A moment bootstrap for the t–J model on the strained honeycomb lattice at n = 5/6

Spin-½ electrons move on an infinite two-dimensional lattice with sites A and B in each cell, and the operators c are projected so that no site is doubly occupied. Each cell's bonds, with the far end's cell offset in brackets, are of two types:
  α (zigzag chains): B–A(1,0), B–A(0,1), with t = 1, J = 0.3
  β (between chains): A–B, with t = 1.5, J = 0.68
Each site has three bonds.

  H = Σ_bonds [−t T_ij + J(S_i·S_j − (1/4) n_i n_j)],

with T_ij = Σ_σ (c†_iσ c_jσ + h.c.), n_i = n_i↑ + n_i↓ and S_i the spin at i. There are n = 5/6 electrons per site, or 5/3 per cell, and e is the ground-state energy per site. Which families of operators raise the lower bound on e most?

Bounds on e are rounded outwards (lower ones down, upper ones up), and a tiny safety margin can shift even round values. Gaps and percentages come from the rounded bounds.

For any operators O_a, the matrix ⟨O_a† O_b⟩ is positive semidefinite. The expectation values (moments) of a ground state averaged over the symmetries of H obey this. So the least energy of all symmetric moments that do, and that have the given density, is a lower bound, which a sum of squares certifies. Sites are named by position, so B10 is site B of cell (1,0). The equation of motion
  [c↑(A11), H] = −[c↑(B01) + c↑(B10)] − 1.5 c↑(B11) − 0.075 [n(B01) + n(B10)] c↑(A11) + 0.15([S(B01) + S(B10)]·σ c(A11))↑ + 0.5 n(A11) [c↑(B01) + c↑(B10)] − (S(A11)·σ [c(B01) + c(B10)])↑ − 0.17 n(B11) c↑(A11) + 0.34(S(B11)·σ c(A11))↑ + 0.75 n(A11) c↑(B11) − 1.5(S(A11)·σ c(B11))↑
suggests which O to try, with σ the Pauli matrices.

Positive density matrices on single bonds, kept throughout, give e ≥ −1.0101. At that optimum the amplitudes g = ⟨c†_i↑ c_j↑⟩ around a site have Σg² = 3 × 0.083² ≈ 0.021, within Pauli's limit ⟨n↑⟩(1 − ⟨n↑⟩) = 0.417 × 0.583 ≈ 0.243. Operators are taken from windows: those of radius 0 to 5, counted in bonds, around the site A00 hold 1, 4, 10, 19, 31 and 46 sites. Taking as O every c_i and c†_i in the largest window gains nothing at this precision. That optimum has Σg² = 3 × 0.083² ≈ 0.021. The site is empty, spin up or spin down with probabilities 0.1667, 0.41665 and 0.41665, and Cauchy–Schwarz limits Σg² to 0.1667 × 0.41665 ≈ 0.069.

Upper bounds come from trial states. Uncorrelated sites, filled at random, have energy −1/9. A Fermi sea with one fixed spin direction on each site in a doubled cell (a net spin of 0.17 per site, densities that differ by up to 0.35 on equivalent sites) gives e ≤ −0.5298. Separate strips holding 8/9 of the bonds, in matrix-product states of bond dimension 120, give e ≤ −0.7216. A gap is the distance from a lower bound to −0.7216, relative to the energy −1/9 + 0.7216 ≈ 0.6105 gained over the uncorrelated sites.

Each round now tries every remaining family and keeps the best. One-site operators fill the window of radius 3, and the others that of radius 2, which has 9 bonds. Here a pair i, j is a bond; a triple i, j, k is any three connected sites; l is two bonds from i; ñ_i = n_i − 2/3. Adjoints and all spin components are included. The 5-site ρ is the density matrix of the sites A01 B01 A10 B10 A11. A ground state also has ⟨[H, O]⟩ = 0, which is tried for number-conserving O of low degree whose equation needs no new moments. Trials above a size limit were skipped. Each entry is the rise of the rounded lower bound, in percent of the distance 0.2885 from −1.0101 to the upper bound, and 0 stands for anything under 0.05.
family | new moments at first | round 1 | round 2 | round 3 | round 4 | round 5
{n_i, S_i, c†_i c_j} | 156 | 19.9 | 0.9 | 1.0 | 0 | 0.1
c_i c_j | 28 | 0 | 2.0 | 1.0 | 0 | 0
ñ_i c_j | 153 | 0 | 3.4 | 3.5 | kept | kept
S_i c_j | 195 | 56.7 | kept | kept | kept | kept
S_i S_j | 40 | 27.0 | 0 | 0 | 0 | 0
ñ_i ñ_j | 16 | 0 | 0 | 0 | 0 | 0
c†_i c_j c_k | 1191 | 0 | not tried | not tried | not tried | not tried
ñ_i ñ_j c_k | 536 | 0 | 1.9 | not tried | not tried | not tried
c†_i c_l | 137 | 0 | 0 | 0 | 0 | 0
S_i c_l | 430 | 0 | 5.7 | kept | kept | kept
S_i S_l | 103 | 0 | 0 | 0 | 0 | 0
5-site ρ | 300 | 48.2 | 4.0 | 1.8 | 0.2 | kept
⟨[H, O]⟩ = 0 | 0 | no equations | no equations | no equations | 0.1 | 0.1
Once S_i c_j is in, the gain from S_i c_l grows from 0% to 5.7%. Once S_i c_j is in, the gain from ñ_i c_j grows from 0% to 3.4%. Most of what 5-site ρ offered in round 1 is also supplied by S_i c_j. Most of what S_i S_j offered in round 1 is also supplied by S_i c_j.

In the ladder each row adds to those above it. The last columns are some uncertified means at one optimum. Sums and limits use their unrounded values.
added | moments | largest matrix | seconds for this solve alone | lower bound | gap | T_ij on α | S_i·S_j on α | n_i n_j on α | T_ij on β | S_i·S_j on β | Σg² | its Cauchy–Schwarz limit
bonds only | 7 | 2 | <0.1 | −1.0101 | 47% | 0.333 | −0.500 | 0.667 | 0.333 | −0.500 | 0.021 | 0.069
c_i | 71 | 46 | <0.1 | −1.0101 | 47% | 0.333 | −0.500 | 0.667 | 0.333 | −0.500 | 0.021 | 0.069
S_i c_j | 266 | 64 | 0.2 | −0.8465 | 20% | 0.305 | −0.211 | 0.667 | 0.322 | −0.384 | 0.018 | 0.069
S_i c_l | 886 | 94 | 1 | −0.8301 | 18% | 0.303 | −0.183 | 0.667 | 0.321 | −0.366 | 0.018 | 0.069
ñ_i c_j | 1204 | 112 | 4 | −0.8200 | 16% | 0.298 | −0.186 | 0.673 | 0.319 | −0.352 | 0.017 | 0.069
5-site ρ | 1409 | 112 | 4 | −0.8193 | 16% | 0.298 | −0.186 | 0.673 | 0.319 | −0.350 | 0.017 | 0.069
⟨[H, O]⟩ = 0 | 1409 | 112 | 3 | −0.8189 | 16% | 0.297 | −0.185 | 0.674 | 0.319 | −0.352 | 0.017 | 0.069
A spin with three neighbours has Σ_j S_i·S_j ≥ −1.25. In the row 'c_i', a site holds a spin with probability 0.833, which allows −1.041, yet the sum is −1.500. The later rows respect this to 0.01.

From the bound −0.8189 after round 5, leaving out S_i c_j costs 0.0415; c_i costs 0.0353; S_i c_l costs 0.0099; ñ_i c_j costs 0.0060; 5-site ρ costs 0.0008; ⟨[H, O]⟩ = 0 costs 0.0004.

The gap 0.0973 of the best bound splits among the terms of H by the difference of their uncertified means:
term | coefficient per site | mean in the bound | in the best trial state | part of the gap
T_ij on α bonds | −1 | 0.297 | 0.225 | 0.072
S_i·S_j on α bonds | 0.3 | −0.185 | −0.073 | 0.034
n_i n_j on α bonds | −0.075 | 0.674 | 0.680 | −0.0005
T_ij on β bonds | −0.75 | 0.319 | 0.300 | 0.014
S_i·S_j on β bonds | 0.34 | −0.352 | −0.417 | −0.022
n_i n_j on β bonds | −0.085 | 0.670 | 0.674 | −0.0003

Result: −0.8189 ≤ e ≤ −0.7216, a gap of 16%. The best mean-field energy found, −0.5298, is too high by 0.1918 to 0.2891.